A two-dimensional donor at the focus of a hard half ellipse

Let r₁ and r₂ be the distances from z = −3 and z = 3 on the axis. An electron is kept to r₁ + r₂ < 9 and z > 0, with ψ = 0 on the boundary and H = −½∇² − 1/r₂, in effective atomic units. Enclose E, the lowest level that is odd in y, in the continuum (y, z) plane.

Bounds are rounded outwards (lower ones down, upper ones up), as are the least and greatest ratios before they are added. Gaps come from the printed numbers.

Removing the wall gives E ≥ −2/9. The disc of radius 1.5 about the nucleus fits inside, so a local-energy bound in it gives E ≤ 1.848. The disc of radius 4.5 contains the cavity, so a local-energy bound in it gives E ≥ −0.1517.

With ξ, η = (r₁ ± r₂)/6 and ψ = y f(ξ)g(η), 2r₁r₂(H − ε)ψ/ψ = α(ξ) + β(η), where
  αf = (1 − ξ²)f″ − 3ξf′ − (18εξ² + 6ξ)f,
  βg = (η² − 1)g″ + 3ηg′ + (18εη² − 6η)g.
For positive f and g that vanish at the wall, min α + min β ≥ 0 proves E ≥ ε, and max α + max β ≤ 0 proves E ≤ ε, since (H − ε)ψ/ψ then has one sign (Barta). Put ξ = 1 + ½t in f and η = 1 − t in g, with derivatives in t from now on. When a quotient's numerator and denominator are expanded in t^j(1 − t)^(n − j), it is a weighted mean of the ratios of their coefficients.

At ε = 0.24:
  αf = −(4t + t²)f″ − (6 + 3t)f′ − (10.32 + 7.32t + 1.08t²)f, and a finite α needs f″(1) = −(9/5)f′(1),
  f = (1 − t)(62 − 36t + 3t² + t³) = 62 − 98t + 39t² − 2t³ − t⁴,
  α = (−51.84 + 19.68t + 39.6t² − 17.4t³ − 10.56t⁴ − 1.08t⁵)/(62 − 36t + 3t² + t³),
  with ratios −51.84/62 ≈ −0.836, −239.52/274 ≈ −0.874, −400.08/479 ≈ −0.835, −298.92/414 ≈ −0.722, −107.04/177 ≈ −0.605, −21.6/30 ≈ −0.720.
  βg = −(2t − t²)g″ − (3 − 3t)g′ − (1.68 + 2.64t − 4.32t²)g, and a finite β needs g″(1) = 0,
  g = (1 − t)(21 + t − 3t² − t³ + 2t⁴) = 21 − 20t − 4t² + 2t³ + 3t⁴ − 2t⁵,
  β = (24.72 − 17.12t + 59.12t² − 98.08t³ + 56.32t⁴ − 9.6t⁵ + 8.64t⁶)/(21 + t − 3t² − t³ + 2t⁴),
  with ratios 24.72/21 ≈ 1.177, 131.2/127 ≈ 1.033, 344.32/317 ≈ 1.086, 461.6/417 ≈ 1.107, 316.4/306 ≈ 1.034, 108/120 ≈ 0.900, 24/20 ≈ 1.200.
Since −0.88 + 0.90 > 0, E ≥ 0.24.

At ε = 0.28:
  αf = −(4t + t²)f″ − (6 + 3t)f′ − (11.04 + 8.04t + 1.26t²)f,
  f = (1 − t)(41 − 23t + t² + t³) = 41 − 64t + 24t² − t⁴,
  α = (−68.64 + 20.28t + 26.22t² − 14.1t³ − 9.3t⁴ − 1.26t⁵)/(41 − 23t + t² + t³),
  with ratios −68.64/41 ≈ −1.674, −322.92/182 ≈ −1.774, −579.06/319 ≈ −1.815, −500.16/276 ≈ −1.812, −220.92/118 ≈ −1.872, −46.8/20 ≈ −2.340.
  βg = −(2t − t²)g″ − (3 − 3t)g′ − (0.96 + 4.08t − 5.04t²)g,
  g = (1 − t)(7 + t − t² − t³ + t⁴) = 7 − 6t − 2t² + 2t⁴ − t⁵,
  β = (11.28 − 9.52t + 36.16t² − 57.92t³ + 33.08t⁴ − 9.12t⁵ + 5.04t⁶)/(7 + t − t² − t³ + t⁴),
  with ratios 11.28/7 ≈ 1.611, 58.16/43 ≈ 1.353, 157.76/109 ≈ 1.447, 217.12/145 ≈ 1.497, 150.28/107 ≈ 1.404, 48/42 ≈ 1.143, 9/7 ≈ 1.286.
Since −1.67 + 1.62 < 0, E ≤ 0.28.

Polynomials fitted to flatten α and β do better, and are checked exactly. Numerical solutions guide the fits and each ε. The ranges are taken at ε ≈ E, and gaps are relative to the rise 0.480 above the free level. Degree 2 gave no enclosure.
degree | range of α | range of β | lower | upper | relative gap | seconds
3 | 0.45 | 1.5 | 0.21 | 0.41 | 0.42 | 0.2
4 | 0.077 | 0.39 | 0.242 | 0.275 | 0.069 | 0.1
6 | 1.3e-4 | 0.019 | 0.2573 | 0.2587 | 0.0029 | 0.1
8 | 2.6e-7 | 9.0e-4 | 0.257946 | 0.258010 | 1.3e-4 | 0.2
11 | 2.2e-11 | 7.8e-6 | 0.25797700 | 0.25797755 | 1.1e-6 | 0.2
15 | 1.9e-14 | 1.1e-8 | 0.25797727656 | 0.25797727736 | 1.7e-9 | 0.3
α and β approach the separation constants −1.246 and 1.246 (uncertified).

Scaling the wall and both foci together:
focus's z | lower | upper
2.1 | 0.96120 | 0.96121
2.7 | 0.40891 | 0.40892
3 | 0.25797 | 0.25798
4.2 | −0.03136 | −0.03135